A particle in a wavy disc with the harmonics 1, 4 and 6

A hard wall follows (1.25ρ cos t, ρ sin t), with ρ = 1 + 0.2 cos t + 0.05 cos 4t + 0.02 cos 6t. Bound the lowest eigenvalue λ of the continuum −∇² inside.

Bounds, including those on the sums u and v, are rounded outwards (lower ones down, upper ones up). Percentages come from the printed bounds.

The area is 1.2768125π, so Faber–Krahn gives λ ≥ 4.529. In polar coordinates, these two sums solve −∇²ψ = k²ψ exactly, for k = 2.14 and 2.19:

u = J₀(2.14r) + 0.46 J₁(2.14r) cos θ + 0.29 J₂(2.14r) cos 2θ + 0.02 J₃(2.14r) cos 3θ + 0.83 J₄(2.14r) cos 4θ − 1.9 J₅(2.14r) cos 5θ + 12 J₆(2.14r) cos 6θ − 24 J₇(2.14r) cos 7θ
v = J₀(2.19r) + 0.49 J₁(2.19r) cos θ + 0.28 J₂(2.19r) cos 2θ + 0.04 J₃(2.19r) cos 3θ + 0.79 J₄(2.19r) cos 4θ − 1.7 J₅(2.19r) cos 5θ + 10 J₆(2.19r) cos 6θ − 21 J₇(2.19r) cos 7θ

Along the part of the wall that symmetry doesn't repeat, with each term rounded to three decimals and left out if that gives zero:

t | r, θ | u on the wall | v on the wall
0° | 1.587, 0.0° | −0.364 + 0.083 + 0.136 + 0.007 + 0.157 − 0.136 + 0.262 − 0.134 = 0.011 | −0.377 + 0.072 + 0.129 + 0.015 + 0.159 − 0.133 + 0.246 − 0.136 = −0.025
15° | 1.504, 12.1° | −0.325 + 0.114 + 0.128 + 0.006 + 0.090 − 0.054 + 0.059 − 0.009 = 0.009 | −0.343 + 0.107 + 0.122 + 0.012 + 0.091 − 0.053 + 0.056 − 0.009 = −0.017
30° | 1.345, 24.8° | −0.216 + 0.160 + 0.091 + 0.002 − 0.015 + 0.038 − 0.094 + 0.047 = 0.013 | −0.241 + 0.160 + 0.088 + 0.003 − 0.016 + 0.038 − 0.088 + 0.047 = −0.009
45° | 1.235, 38.7° | −0.117 + 0.165 + 0.030 − 0.002 − 0.067 + 0.046 − 0.043 = 0.012 | −0.145 + 0.168 + 0.029 − 0.004 − 0.068 + 0.046 − 0.040 = −0.014
60° | 1.169, 54.2° | −0.050 + 0.134 − 0.041 − 0.004 − 0.049 − 0.001 + 0.042 − 0.018 = 0.013 | −0.078 + 0.138 − 0.040 − 0.009 − 0.051 − 0.001 + 0.040 − 0.018 = −0.019
75° | 1.097, 71.5° | 0.030 + 0.078 − 0.098 − 0.003 + 0.014 − 0.028 + 0.013 + 0.009 = 0.015 | 0.001 + 0.081 − 0.096 − 0.007 + 0.014 − 0.028 + 0.012 + 0.010 = −0.013
90° | 1.030, 90.0° | 0.108 − 0.115 + 0.040 − 0.025 = 0.008 | 0.080 − 0.114 + 0.041 − 0.024 = −0.017
105° | 0.991, 108.5° | 0.154 − 0.083 − 0.088 + 0.002 + 0.010 + 0.018 + 0.007 − 0.005 = 0.015 | 0.126 − 0.087 − 0.087 + 0.005 + 0.010 + 0.017 + 0.007 − 0.005 = −0.014
120° | 0.956, 125.8° | 0.198 − 0.154 − 0.033 + 0.003 − 0.025 + 0.013 + 0.005 = 0.007 | 0.170 − 0.163 − 0.033 + 0.006 − 0.025 + 0.013 + 0.005 = −0.027
135° | 0.915, 141.3° | 0.248 − 0.208 + 0.022 + 0.001 − 0.024 − 0.012 − 0.008 = 0.019 | 0.221 − 0.221 + 0.022 + 0.002 − 0.024 − 0.012 − 0.008 = −0.020
150° | 0.932, 155.2° | 0.227 − 0.241 + 0.066 − 0.001 − 0.004 − 0.007 − 0.012 − 0.004 = 0.024 | 0.200 − 0.255 + 0.066 − 0.001 − 0.005 − 0.007 − 0.012 − 0.004 = −0.018
165° | 1.027, 167.9° | 0.111 − 0.250 + 0.104 − 0.003 + 0.026 + 0.010 + 0.007 + 0.001 = 0.006 | 0.083 − 0.263 + 0.103 − 0.006 + 0.027 + 0.010 + 0.007 + 0.001 = −0.038
180° | 1.088, 180.0° | 0.041 − 0.246 + 0.121 − 0.004 + 0.048 + 0.027 + 0.034 + 0.012 = 0.033 | 0.012 − 0.257 + 0.120 − 0.008 + 0.049 + 0.027 + 0.032 + 0.012 = −0.013

A fine grid with a bound on the second derivative proves u ≥ 0.0056 and v ≤ −0.0082 on the whole wall. As v(0) = 1, a nodal domain of v lies inside, so λ ≤ 2.19² = 4.7961. If u were negative somewhere inside, that nodal domain would have the level 2.14², and so by Faber–Krahn an area of at least 1.262π. For r ≤ 0.15, |Jₘ(x)| ≤ (x/2)ᵐ/m! gives u ≥ J₀(0.321) − 0.078 > 0. The remaining area 1.2543125π is too small. So u is positive, and by Barta λ ≥ 2.14² = 4.5796. Linear programs for the coefficients, which must leave a margin for the gaps in the grid, give:

highest order | lower | upper | gap/upper | time
0 | 2.29 | 6.98 | 67% | 0.3 s
1 | 3.12 | 5.46 | 43% | 0.3 s
2 | 4.14 | 5.03 | 18% | 0.4 s
4 | 4.49 | 4.84 | 7.2% | 0.6 s
7 | 4.632 | 4.710 | 1.7% | 0.9 s
11 | 4.650 | 4.693 | 0.92% | 1.3 s
17 | 4.661 | 4.682 | 0.45% | 1.9 s

The best lower bound, 4.661, beats Faber–Krahn by 2.9%.